Whole electrons as constraints: GeH₂⁻ as the Ge–H1 bond stretches, (7e, 6o)

The model geometry is C2v, with these bond lengths in Å: each Ge–H 1.63. Angle: H1–Ge–H2 91°. From there Ge–H1 is set to r = 1.63, 3.3, 4.1 and 5.2 Å, the pieces moving rigidly. At each point H is the Coulomb Hamiltonian of 7 electrons in the 6 active orbitals of a ²A″ CASSCF/cc-pVDZ solution, with 14 inner orbitals (10 a′, 4 a″) kept full. This finite model is defined by its integrals in double precision, and its lower bounds say nothing about the continuum.

The active orbitals are rotated to diagonalize their Löwdin population on one side of the bond, A (Ge and H2), assigned to A if that exceeds ½, and made natural within each side. At 5.2 Å, A has orbitals 1, 2, 3, 4 and 5 of these (Cs labels):
1 (a′): Ge 4s
2 (a′): σ(Ge–H2); H2 1s 54%, Ge 4p 45%
3 (a″): Ge 4pπ
4 (a′): Ge 4p
5 (a′): σ*(Ge–H2); Ge 4p 49%, H2 1s 40%
6 (a′): H1 1s

E(r) is H's lowest doublet eigenvalue, in millihartree (mEh) from −2076.485 hartree, and the stretching energy is E(5.2 Å) − E(1.63 Å). Do the density-matrix lower bounds share out fractions of an electron, and what does it buy to forbid that?

Energy bounds are rounded outwards (lower ones down, upper ones up). The gaps and percentages that follow come from the printed numbers.

⟨H⟩ is linear in the one- and two-electron density matrices (the moments), so its minimum under conditions that every state obeys is a lower bound, here certified in interval arithmetic. The minimizing moments are called the optimum. With annihilators a, occupations n = a†a and their total N, ⟨B†B⟩ ≥ 0 for any linear combination B of monomials aa (D), a†a† (Q) or a†a (G). For aaa (T1) or a†aa (T2), the three-electron terms cancel in ⟨B†B + BB†⟩ ≥ 0. With S_z = S = 1/2, the sum rules are ⟨X(N↑ − 4)⟩ = ⟨X(N↓ − 3)⟩ = ⟨XS₊⟩ = 0 for X = 1 or a†a.

A count K, meaning a sum of occupations with integer coefficients, has integer eigenvalues, so ⟨(K − j)(K − j − 1)⟩ ≥ 0 for every whole j. This cut is linear in the moments. It says that if ⟨K⟩ has the fractional part f, then K's variance is at least f(1 − f), where G only asks for 0.

Full CI gives a numerically exact trial state Ψ, and a stretching energy of 93.218 mEh. Each lower bound below is followed by its gap to the trial energy, as a share of that. N_A counts the active electrons on A, and is listed by its mean and variance (rounded and uncertified).
r | E ≤ | N_A in Ψ | E ≥ by DQG | its N_A | E ≥ by DQG+T1+T2 | its N_A
1.63 Å | −0.305 | 5.876, 0.383 | −2.178 (2.0%) | 5.876, 0.380 | −0.310 (0.0054%) | 5.876, 0.383
3.3 Å | 74.356 | 5.769, 0.192 | 71.72 (2.8%) | 5.768, 0.192 | 74.339 (0.018%) | 5.769, 0.192
4.1 Å | 88.843 | 5.929, 0.069 | 86.28 (2.7%) | 5.924, 0.073 | 88.829 (0.015%) | 5.928, 0.069
5.2 Å | 92.913 | 5.995, 0.005 | 90.91 (2.1%) | 5.993, 0.007 | 92.908 (0.0054%) | 5.995, 0.005
At 5.2 Å neither optimum clearly breaks the cut for N_A, but other counts can still be too sharp.

At 5.2 Å, Ψ has the leading weights |221101⟩ 0.975, |201121⟩ 0.014, |221002⟩ 0.0052, |121111⟩ 0.0028 (digits are occupations), and the mean occupations 2.00, 1.97, 1.00, 0.99, 0.04, 1.01. The DQG optimum has 1.99, 1.97, 1.00, 1.00, 0.04, 1.01. A search over coefficients 0 and ±1 now adds, at first one at a time, cuts that are violated by over 0.001 (n with no arrow counts both spins). Each line describes the optimum under the cuts above it, only the first few are shown, and a sum marked ≈ was taken before rounding. From DQG, each line's cut is the best of up to six tried.

From DQG, where E ≥ 90.91:
K = n₁ + n₂ + n₅ has the mean 3.9921 and the variance 0.0048, below 0.9921×0.0079 = 0.0078 (in Ψ, 3.9999 and 0.0002). Imposing ⟨(K − 3)(K − 4)⟩ ≥ 0 gives E ≥ 90.967, with 2.8% of the gap closed.
K = n₅↓ + n₆↓ − n₅↑ has the mean 0.6743 and the variance 0.2170, below 0.6743×0.3257 = 0.2196 (in Ψ, 0.6668 and 0.2253). Imposing ⟨K(K − 1)⟩ ≥ 0 gives E ≥ 90.975, with 3.2% of the gap closed so far.
K = n₂↓ + n₅↓ − n₆↑ has the mean 0.6678 and the variance 0.2192, below 0.6678×0.3322 = 0.2218 (in Ψ, 0.6640 and 0.2256). Imposing ⟨K(K − 1)⟩ ≥ 0 gives E ≥ 90.989, with 3.9% of the gap closed so far.

At 3.3 Å, the orbitals are 1 [Ge 4s, a′], 2 [σ(Ge–H2), a′], 3 [Ge 4pπ, a″], 4 [Ge 4p, a′], 5 [σ*(Ge–H2), a′] and 6 [H1 1s, a′], with the first 5 on A. Ψ has the leading weights |221101⟩ 0.740, |221002⟩ 0.232, |201121⟩ 0.011, |221200⟩ 0.0072, and the mean occupations 1.99, 1.97, 1.00, 0.77, 0.03, 1.23. The DQG optimum has 1.99, 1.97, 1.00, 0.78, 0.04, 1.23.

From DQG, where E ≥ 71.72:
K = n₁↓ + n₂ + n₅ has the mean 2.9947 and the variance 0.0038, below 0.9947×0.0053 = 0.0053 (in Ψ, 2.9989 and 0.0035). Imposing ⟨(K − 2)(K − 3)⟩ ≥ 0 gives E ≥ 71.74, with 0.8% of the gap closed.
K = n₂↓ + n₃↓ − n₂↑ has the mean 0.0292 and the variance 0.0261, below 0.0292×0.9708 = 0.0283 (in Ψ, 0.0247 and 0.0252). Imposing ⟨K(K − 1)⟩ ≥ 0 gives E ≥ 71.75, with 1.1% of the gap closed so far.

The lower bounds after up to 12 such cuts each, with the share of each gap that the cut for N_A alone closes, and that all of them close (– if the search found none violated by over 0.001 at the start, or there was no gap):
r | DQG and cuts | N_A alone | all cuts | DQG+T1+T2 and cuts | N_A alone | all cuts
1.63 Å | −2.178 (2.0%) | – | – | −0.310 (0.0054%) | – | –
3.3 Å | 71.75 (2.8%) | – | 1.1% | 74.339 (0.018%) | – | –
4.1 Å | 86.36 (2.7%) | – | 3.1% | 88.829 (0.015%) | – | –
5.2 Å | 90.989 (2.1%) | – | 3.9% | 92.908 (0.0054%) | – | –

At 5.2 Å, DQG with cuts (7.0 s, the whole search included) is still looser than DQG+T1+T2 without (3.5 s). In this orbital space the stretching energy is at least 90.91 − (−0.305) = 91.215 mEh by DQG, and at least 92.908 − (−0.305) = 93.213 by DQG+T1+T2.